13 repelling beads joined by 18 springs

Classical beads a to m move in a plane. Each of the springs ab, al, am, bc, cd, ci, de, dm, ef, fg, fl, gh, gm, hi, ij, jk, jm, kl has the energy r²/2, and each of the 78 pairs of beads adds 1/r, r being their distance. Springs can cross. Enclose the lowest energy E₀.

Bounds are rounded outwards (lower ones down, upper ones up), the best c down, and energies in other dimensions up. Unless stated otherwise, gaps come from the printed bounds.

For any w > 0, 1/r ≥ m(w) − wr²/2 with m = (3/2)w^(1/3), and equality at w = 1/r³. Giving each pair a weight w leaves Σ m(w) plus a quadratic form in the positions, with the matrix Ω = L − L(w), where L is the springs' graph Laplacian and L(w) that of the weights. So Ω ⪰ 0 proves E₀ ≥ Σ m(w).

Equal weights. The degrees are 3, 2, 3, 3, 2, 3, 3, 2, 3, 3, 2, 3, 4, and det(λ − L) = λ(λ − 1)³(λ − 3)³(λ − 5)²(λ² − 6λ + 7)(λ² − 8λ + 13). Its lowest nonzero root, 1, must cover the eigenvalue 13w of L(w), so w = 0.07692 (rounded down) and E₀ ≥ 49.75.

Paths. There are 18, 34, 26 pairs at graph distances D = 1, 2, 3. Try w = c/D³. By Cauchy–Schwarz a pair's r² is at most D times the sum of r² along a shortest path, so it loads each spring there by c/D², shared equally among such paths. The loads, divided by c, are
am dm gm jm: 1 + 5/4 + 4/9 = 2.6944
ci fl: 1 + 4/4 + 5/9 = 2.5556
al cd fg ij: 1 + 4/4 + 4/9 = 2.4444
ab de gh jk: 1 + 3/4 + 5/9 = 2.3056
bc ef hi kl: 1 + 3/4 + 4/9 = 2.1944
Loads up to 1 keep Ω ⪰ 0, so c ≈ 0.3711. The unrounded c gives m ≈ 1.0780, 0.5390, 0.3593 and E₀ ≥ 47.07. Testing Ω directly allows c = 0.5325, for 53.09.

Free weights. E is convex in the Gram matrix of the beads, so its minimum in 12 dimensions is easy to find, and its unrounded distances give the best w, here rounded down.
pairs | D | r | w | m | r in 2D
ab de gh jk | 1 | 1.418 | 0.35 | 1.0571 | 1.15
al cd fg ij | 1 | 1.443 | 0.333 | 1.0397 | 1.05
am dm gm jm | 1 | 1.397 | 0.366 | 1.0730 | 1.65
bc ef hi kl | 1 | 1.367 | 0.391 | 1.0969 | 1.34
ci fl | 1 | 1.593 | 0.247 | 0.9411 | 2.41
ac df gi jl | 2 | 2.098 | 0.108 | 0.7143 | 1.29
ad aj dg gj | 2 | 2.037 | 0.118 | 0.7357 | 2.33
af cj di gl | 2 | 2.314 | 0.0807 | 0.6482 | 2.69
ag dj | 2 | 2.703 | 0.0506 | 0.5548 | 3.30
ak bd eg hj | 2 | 2.049 | 0.116 | 0.7315 | 2.18
bi ch el fk | 2 | 2.579 | 0.0583 | 0.5816 | 3.48
bl ce fh ik | 2 | 2.836 | 0.0438 | 0.5287 | 2.16
bm em hm km | 2 | 2.041 | 0.117 | 0.7336 | 2.35
cm fm im lm | 2 | 1.676 | 0.212 | 0.8944 | 1.21
ae bj dh gk | 3 | 2.596 | 0.0571 | 0.5776 | 3.42
ah bg dk ej | 3 | 3.395 | 0.0255 | 0.4415 | 3.89
ai cg dl fj | 3 | 2.683 | 0.0517 | 0.5588 | 2.59
be bk eh hk | 3 | 3.167 | 0.0314 | 0.4732 | 3.32
bf ck ei hl | 3 | 3.367 | 0.0262 | 0.4455 | 3.04
bh ek | 3 | 3.643 | 0.0206 | 0.4112 | 4.69
cf cl fi il | 3 | 3.156 | 0.0318 | 0.4752 | 1.71
Ω has the diagonal 1.225, 0.732, 1.385, 1.225, 0.732, 1.385, 1.225, 0.732, 1.385, 1.225, 0.732, 1.385, 1.22, and exact elimination finds only the positive pivots 1.23, 0.387, 0.588, 0.828, 0.267, 0.229, 0.534, 0.01, 0.121, 0.287, 0.01, 0.008. So E₀ ≥ 55.04. Weights of 14 digits (0.02 s) give 55.07, and with the best of 150 descents in 2D,
55.07 ≤ E₀ ≤ 59.02.

Relative to the upper bound, the gap is 16% with equal weights, 20% with paths, 10% with the best c and 6.7% with free weights. The relaxed optimum spans 3 dimensions (numerically), with Σx² = 12.6, 11.6, 11.6 along its principal axes. The trial has Σx² = 19.4, 19.4. Of the gap, from unrounded values, 8.4% is the quadratic form Ω, and the tangents lose 91.6%, led by the rows of cf (15.9%), ac (15.4%) and al (9.9%). The best energies found in 1D (81.51) and in 3D (55.08) obey the same bound.